Two-electron density-matrix bounds for NCN⁻, (11e, 10o)

The model geometry is linear, with these bond lengths in Å: each C–N 1.23. H is the Coulomb Hamiltonian of 11 electrons in the 10 natural orbitals of a ²B₃g CASSCF/def2-SVP solution, with 5 inner orbitals (3 ag, 2 b₁u) kept full. This finite model is defined by its integrals in double precision, and its lower bounds say nothing about the continuum.

Orbitals (D2h labels; main atomic weights):
1 (ag): σ(C–N); N 2p 57%, C 2s 39%
2 (b₃u): π(C–N); N 2p 52%, C 2p 48%
3 (b₁u): σ(C–N); N 2p 57%, C 2p 39%
4 (b₂g): nonbonding π; N 2p 98%
5 (b₂u): π(C–N); C 2p 50%, N 2p 50%
6 (b₃g): nonbonding π; N 2p 99%
7 (b₃u): π*(C–N); C 2p 52%, N 2p 47%
8 (b₂u): π*(C–N); N 2p 50%, C 2p 50%
9 (ag): σ*(C–N); C 2s 55%, N 2p 30%
10 (b₁u): σ*(C–N); C 2p 43%, N 2p 26%

The determinant Φ with occupations |2222210000⟩ and unpaired spins up lies at −146.5776 hartree. E is H's lowest doublet eigenvalue, in millihartree (mEh) from there, and −E will be called the correlation energy. How closely does each positivity condition bound E, and what does it forbid?

Energy bounds are rounded outwards (lower ones down, upper ones up). The gaps and percentages that follow come from the printed numbers, and are rounded down where marked ≥.

⟨H⟩ is linear in the one- and two-electron density matrices (the moments), so its minimum under conditions that every state obeys is a lower bound, here certified in interval arithmetic. The minimizing moments are called the optimum. With annihilators a, occupations n = a†a and their total N, ⟨B†B⟩ ≥ 0 for any linear combination B of monomials aa (D), a†a† (Q) or a†a (G). For aaa (T1) or a†aa (T2), the three-electron terms cancel in ⟨B†B + BB†⟩ ≥ 0. With S_z = S = 1/2, the sum rules are ⟨X(N↑ − 6)⟩ = ⟨X(N↓ − 5)⟩ = ⟨XS₊⟩ = 0 for X = 1 or a†a. They fix 15 ↑↑, 30 ↑↓ and 10 ↓↓ electron pairs, and 6, 20 and 10 hole pairs. The 1,048 distinct moments fill blocks of these sizes.
operators | Ag | B₁g | B₂g | B₃g | Au | B₁u | B₂u | B₃u
D, Q, ΔS_z = 0 | 18 | 10 | 12 | 12 | 8 | 16 | 12 | 12
D, Q, ΔS_z = ±1 | 4 | 5 | 6 | 6 | 4 | 8 | 6 | 6
G, ΔS_z = 0 | 36 | 20 | 24 | 24 | 16 | 32 | 24 | 24
G, ΔS_z = ±1 | 18 | 10 | 12 | 12 | 8 | 16 | 12 | 12
T1, ΔS_z = ±1/2 | 60 | 54 | 57 | 57 | 54 | 60 | 54 | 54
T1, ΔS_z = ±3/2 | 14 | 18 | 16 | 16 | 18 | 14 | 12 | 12
T2, ΔS_z = ±1/2 | 200 | 162 | 181 | 181 | 162 | 200 | 182 | 182
T2, ΔS_z = ±3/2 | 60 | 54 | 57 | 57 | 54 | 60 | 54 | 54

H couples Φ by V = 151 mEh to a function with occupations |2222110100⟩ that lies Δ = 708 above it, so those two alone reach about Δ/2 − √(V² + Δ²/4) = −31. Full CI (3,460 ²B₃g functions) gives a state Ψ with the leading weights |2222210000⟩ 0.898, |2222110100⟩ 0.023, |2221121000⟩ 0.012, |2220212000⟩ 0.0074, |2222010200⟩ 0.0063, |2221201100⟩ 0.0061 and occupations 1.983, 1.977, 1.976, 1.955, 1.931, 1.007, 0.067, 0.063, 0.029, 0.012. Another doublet lies only about 3.3 mEh higher, so an optimum may resemble a mixture of states more than Ψ. Ψ proves E ≤ −174.598 and is numerically exact, so a lower bound's gap to that is its own slack. Among cheaper upper bounds, CISD (92 functions) gives −158.5, CISDT (499 functions) gives −167.3 and CISDTQ (1,477 functions) gives −174.11, with excitations counted by orbital occupations.

In the ladder, Pauli caps each spin orbital at one electron. An eigenvalue is the least value of a condition's mean square over B with coefficients of norm 1, and the last column has those below −10⁻⁵ of the next two conditions, at each optimum.
conditions | E ≥ | gap | gap over −E | seconds | eigenvalues
D | −12186 | 12011.402 | 6879% | 0.7 | Q −4.5, G −25
D+Pauli | −8748 | 8573.402 | 4910% | 0.7 | Q −1.0, G −8.6
DQ | −1469 | 1294.402 | 741% | 0.8 | G −1.8, T1 −0.43
DG | −223.1 | 48.502 | 28% | 1.2 | Q −0.036, T1 −0.035
DQG | −211.1 | 36.502 | 21% | 1.5 | T1 −0.021, T2 −0.022
DQG+T1 | −193.84 | 19.242 | 11% | 2.7 | T2 −0.0087
DQG+T2 | −176.487 | 1.889 | 1.1% | 22 | T1 −0.00035
DQG+T1+T2 | −176.485 | 1.887 | 1.1% | 24 | –

D alone lets orbital 3 [σ(C–N)] hold 5.16 electrons, and Pauli closes 29% of the D gap.

The D+Pauli optimum violates Q, for example on orbital 6 [nonbonding π]. For B = a†₆↑a†₆↓, B†B = (1−n₆↑)(1−n₆↓) = 1 − n₆↑ − n₆↓ + n₆↑n₆↓ has the mean 0.009 in Ψ, but −1.000 in that optimum. In all, Q closes 85% of the D+Pauli gap. Imposing this inequality alone gains next to nothing.

The DQ optimum violates G, for example on orbitals 4 [nonbonding π] and 10 [σ*(C–N)]. For B = a†₄↑a₁₀↓, B†B = (1−n₄↑)n₁₀↓ = n₁₀↓ − n₄↑n₁₀↓ has the mean 0.001 in Ψ, but −0.441 in that optimum. In all, G closes 97% of the DQ gap. Imposing this inequality alone gains next to nothing. All of G on these 2 orbitals gains next to nothing.

The DG optimum violates Q, for example on orbitals 2 [π(C–N)], 4 [nonbonding π], 5 [π(C–N)] and 6 [nonbonding π]. Take B₁ = a†₄↓a†₆↓ and B₂ = a†₂↓a†₅↓.
rounded mean of | Ψ | DG
B₁†B₁ = (1−n₄↓)(1−n₆↓) = 1 − n₄↓ − n₆↓ + n₄↓n₆↓ | 0.016 | 0.018
B₂†B₂ = (1−n₂↓)(1−n₅↓) = 1 − n₂↓ − n₅↓ + n₂↓n₅↓ | 0.002 | 0.012
B₁†B₂ = a₆↓a₄↓a†₂↓a†₅↓ = a†₂↓a†₅↓a₆↓a₄↓ | −0.001 | −0.034
In the last column the cross term's size exceeds the Cauchy–Schwarz limit √(0.018×0.012) = 0.015. For B = B₁ + B₂, ⟨B†B⟩ = 0.018 + 0.012 − 2×0.034 = −0.038, against 0.016 in Ψ. In all, Q closes 25% of the DG gap. Imposing this 2×2 block alone gains next to nothing. All of Q on these 4 orbitals gives E ≥ −222.7, or 3.3% of the gain from Q.

The DQG optimum violates T1, for example on orbitals 2 [π(C–N)], 4 [nonbonding π] and 7 [π*(C–N)]. For B = a₇↓a₄↓a₂↓ (braces are anticommutators), {B†, B} = n₂↓n₄↓n₇↓ + (1−n₂↓)(1−n₄↓)(1−n₇↓) = 1 − n₂↓ − n₄↓ − n₇↓ + n₂↓n₄↓ + n₂↓n₇↓ + n₄↓n₇↓ has the mean 0.001 in Ψ, but −0.020 in that optimum. In all, T1 closes 47% of the DQG gap. Imposing this inequality alone gives E ≥ −210.1, or 5.8% of the gain from T1. All of T1 on these 3 orbitals gives E ≥ −209.6, or 8.7% of that gain.

The DQG optimum violates T2, for example on orbitals 2, 5 [π(C–N)], 6 [nonbonding π] and 7, 8 [π*(C–N)]. Take B₁ = a†₂↓a₆↓a₅↓ and B₂ = a†₇↓a₈↓a₆↓.
rounded mean of | Ψ | DQG
{B₁†, B₁} = (1−n₂↓)n₅↓n₆↓ + n₂↓(1−n₅↓)(1−n₆↓) = n₂↓ − n₂↓n₅↓ − n₂↓n₆↓ + n₅↓n₆↓ | 0.018 | 0.013
{B₂†, B₂} = n₆↓(1−n₇↓)n₈↓ + (1−n₆↓)n₇↓(1−n₈↓) | 0.025 | −0.003
{B₁†, B₂} = −[n₆↓ + (1−n₆↓)]a†₅↓a†₇↓a₈↓a₂↓ = −a†₅↓a†₇↓a₈↓a₂↓ | −0.009 | −0.016
The last column's −0.003 for B₂ is already impossible, and the cross term makes it worse. For B = B₁ + B₂, ⟨B†B + BB†⟩ = 0.013 − 0.003 − 2×0.016 = −0.022, against 0.025 in Ψ. In all, T2 closes 95% of the DQG gap. Imposing this 2×2 block alone gives E ≥ −210.7, or 1.2% of the gain from T2. All of T2 on these 5 orbitals gives E ≥ −209.2, or 5.5% of that gain.

The DQG+T1 optimum violates T2, for example on orbitals 2 [π(C–N)], 4 [nonbonding π], 5 [π(C–N)], 6 [nonbonding π] and 7, 8 [π*(C–N)]. Take B₁ = a†₈↓a₄↑a₂↑, B₂ = a†₂↓a₇↑a₆↑ and B₃ = a†₅↓a₇↑a₄↑, with {B₁†, B₂} = 0.
rounded mean of | Ψ | DQG+T1
{B₁†, B₁} = n₂↑n₄↑(1−n₈↓) + (1−n₂↑)(1−n₄↑)n₈↓ = n₈↓ + n₂↑n₄↑ − n₂↑n₈↓ − n₄↑n₈↓ | 0.95066 | 0.94072
{B₂†, B₂} = (1−n₂↓)n₆↑n₇↑ + n₂↓(1−n₆↑)(1−n₇↑) | 0.02728 | 0.03649
{B₃†, B₃} = n₄↑(1−n₅↓)n₇↑ + (1−n₄↑)n₅↓(1−n₇↑) | 0.00359 | 0.00343
{B₁†, B₃} = [n₄↑ + (1−n₄↑)]a†₂↑a†₅↓a₈↓a₇↑ = a†₂↑a†₅↓a₈↓a₇↑ | 0.04744 | 0.05679
{B₂†, B₃} = −[n₇↑ + (1−n₇↑)]a†₅↓a†₆↑a₄↑a₂↓ = −a†₅↓a†₆↑a₄↑a₂↓ | −0.00181 | −0.00367
For B = B₁ − B₂ − 14B₃, the last column gives ⟨B†B + BB†⟩ = 0.94072 + 0.03649 + 196×0.00343 − 28×0.05679 − 28×0.00367 = −0.04339, against 0.30258 in Ψ. In all, T2 closes 90% of the DQG+T1 gap. Imposing this 3×3 block alone gains next to nothing. All of T2 on these 6 orbitals gives E ≥ −192.23, or 9.3% of the gain from T2.

The optima's moments, here and above, are uncertified. In this selection, n with no arrow counts both spins, and S is an orbital's spin.
rounded mean of | Ψ | DQG+T1+T2 | DQG+T1 | DQG | DQ
n₁ | 1.983 | 1.982 | 1.979 | 1.976 | 1.469
n₂ | 1.977 | 1.970 | 1.948 | 1.943 | 1.571
n₃ | 1.976 | 1.976 | 1.972 | 1.973 | 1.345
n₄ | 1.955 | 1.852 | 1.623 | 1.531 | 1.195
n₅ | 1.931 | 1.933 | 1.935 | 1.938 | 1.556
n₆ | 1.007 | 1.106 | 1.341 | 1.417 | 1.195
n₇ | 0.067 | 0.070 | 0.076 | 0.082 | 0.697
n₈ | 0.063 | 0.067 | 0.077 | 0.088 | 0.637
n₉ | 0.029 | 0.030 | 0.036 | 0.035 | 0.849
n₁₀ | 0.012 | 0.013 | 0.013 | 0.017 | 0.487
a†₇↑a†₇↓a₄↓a₄↑ | −0.089 | −0.082 | −0.074 | −0.075 | −0.228
a†₈↑a†₈↓a₅↓a₅↑ | −0.079 | −0.079 | −0.083 | −0.091 | −0.166
a†₇↑a†₇↓a₂↓a₂↑ | −0.058 | −0.061 | −0.077 | −0.086 | −0.143
S₄·S₇ | −0.018 | −0.018 | −0.017 | −0.017 | −0.017
S₆·S₈ | −0.013 | −0.014 | −0.015 | −0.015 | −0.041

So −176.485 ≤ E ≤ −174.598. CISD provably holds at least 158.5/211.1 ≥ 75.0% of the correlation energy by DQG, and 158.5/176.485 ≥ 89.8% by DQG+T1+T2.